Hydrogen in a hard sphere with a trigonal field and a magnetic field

In atomic units and without spin, H = ½(p + A)² − 1/r + 0.8(x³ − 3xy²), with A = ½(−y, x, 0), in the continuum ball r < 2, with ψ = 0 at its wall. Enclose E, the lowest level with L_z ≡ 0 mod 3 and odd parity in z. Levels are counted within that sector.

Bounds are rounded outwards (lower ones and floors down, upper ones up). Gaps come from the printed numbers.

Split off U = 0.8(x³ − 3xy²) + 0.125(x² + y²), which is at least −6.4 in the ball. The rest, including ½L_z, separates, and local energies bound its first levels:
level | orbital (m) | at least | with U = −6.4
1 | 2p (0) | 1.576 | −4.824
2 | 4f (0) | 5.342 | −1.058
3 | 5g (−3) | 6.146 | −0.254
4 | 3p (0) | 6.269 | −0.131
5 | 5g (3) | 9.146 | 2.746
6 | 6h (0) | 10.245 | 3.845
7 | 7i (−3) | 11.639 | 5.239

Try f = r(2 − r)Y(1, 0), where Y(ℓ, m) are normalized spherical harmonics with Condon–Shortley signs.
  (x³ − 3xy²)Y(1, 0) = r³[−(2√105/105)Y(4, 3) + (2√105/105)Y(4, −3)], and ⟨r³⟩ = 7/3.
  (x² + y²)Y(1, 0) = r²[(2/5)Y(1, 0) − (2√21/35)Y(3, 0)], and ⟨r²⟩ = 5/3.
With ⟨½p²⟩ = 21/8 and ⟨1/r⟩ = 7/8, E ≤ 2.625 − 0.875 + 1/12 ≤ 1.834, and the variance is 2.658. Temple's bound E ≥ ⟨H⟩ − variance/(ρ − ⟨H⟩) needs a floor ρ under level 2 but above ⟨H⟩, and −1.058 is too low.

To raise it, replace U by sU − 6.4(1 − s), so that every level rises with s. A floor ρ for one level then stays valid at larger s. There, each negative root of (H − ρ)v = μ(H − ρ)²v in a basis gives a floor ρ + 1/μ for one of the levels below (Lehmann). With 190 polynomials, and each s chosen beforehand from their Ritz values:
s | floor used | new floors, from level 1 | seconds, given the matrices
0.2 | 5.239 for level 7 | −3.532, 0.225, 1.037, 1.198, 4.061, 5.141 | 0.01
0.35 | 5.141 for level 6 | −2.565, 1.162, 1.985, 2.223, 5.044 | 0.01
0.75 | 5.044 for level 5 | 0.004, 3.577, 4.511, 4.977 | 0.01
0.8 | 4.977 for level 4 | 0.324, 3.872, 4.828 | 0.01
0.95 | 4.828 for level 3 | 1.283, 4.749 | 0.01
With ρ = 4.749 as the floor for level 2, the single function f gives about 1.8333 − 2.658/2.916, so E ≥ 0.92. Four orthogonal functions, each normalized, do better:
function | row of H | row of H² | coefficient
r(2 − r)Y(1, 0) | 1.8333, 1.0070, −0.4370, 0.4370 | 6.0190, 15.8494, −6.2520, 4.9410 | 50
r(2 − r)(r − 5/4)Y(1, 0) | 1.0070, 7.1291, −0.4352, 0.4352 | 15.8494, 86.1924, −10.7179, 9.4124 | −10
r⁴(2 − r)Y(4, 3) | −0.4370, −0.4352, 10.8286, 0 | −6.2520, −10.7179, 175.1891, −1.3527 | 1
r⁴(2 − r)Y(4, −3) | 0.4370, 0.4352, 0, 7.8286 | 4.9410, 9.4124, −1.3527, 119.2177 | −1
That mixture has ⟨H⟩ ≈ 4237.8252/2602 ≈ 1.6287, ⟨H²⟩ ≈ 7397.7582/2602 ≈ 2.8431 and variance 0.190, so 1.567 ≤ E ≤ 1.629.

Lehmann's lower bound is Temple's for the best mixture. Here it and Ritz's upper bound use polynomials in r, x, y and z that vanish at the wall, and Δ ≈ 3.44 is the distance to level 2.
degree | functions | Lehmann from 4.749 | Ritz | gap/Δ | seconds, given the matrices
2 | 1 | 0.92 | 1.84 | 0.27 | 0.003
3 | 2 | 1.558 | 1.649 | 0.026 | 0.003
4 | 4 | 1.561 | 1.647 | 0.025 | 0.004
5 | 8 | 1.588 | 1.613 | 0.0073 | 0.005
6 | 13 | 1.6010 | 1.6034 | 7.0e-4 | 0.004
8 | 30 | 1.6017 | 1.6029 | 3.5e-4 | 0.005
10 | 57 | 1.602706 | 1.602734 | 8.1e-6 | 0.006
12 | 98 | 1.6027283 | 1.6027298 | 4.4e-7 | 0.009
The first floor, −1.058, is below E itself.

The best function has ⟨x³ − 3xy²⟩ ≈ −0.113 (f has 0) and ⟨x² + y²⟩ ≈ 0.577 (f has 0.667), and its largest weights are 0.9918 on Y(1, 0), 0.0059 on Y(4, −3), 0.0022 on Y(4, 3), 4.0e-5 on Y(3, 0) and 3.7e-5 on Y(7, −6) (uncertified).

Scaling the applied fields:
factor | steps in s | level 2's floor before | after | lower | upper
0.1 | 1 | 4.702 | 5.340 | 1.57630 | 1.57631
0.3 | 2 | 3.422 | 5.135 | 1.57861 | 1.57862
0.7 | 4 | 0.862 | 5.217 | 1.58970 | 1.58971
1 | 5 | −1.058 | 4.749 | 1.60272 | 1.60273
1.3 | 9 | −2.978 | 4.022 | 1.61811 | 1.61812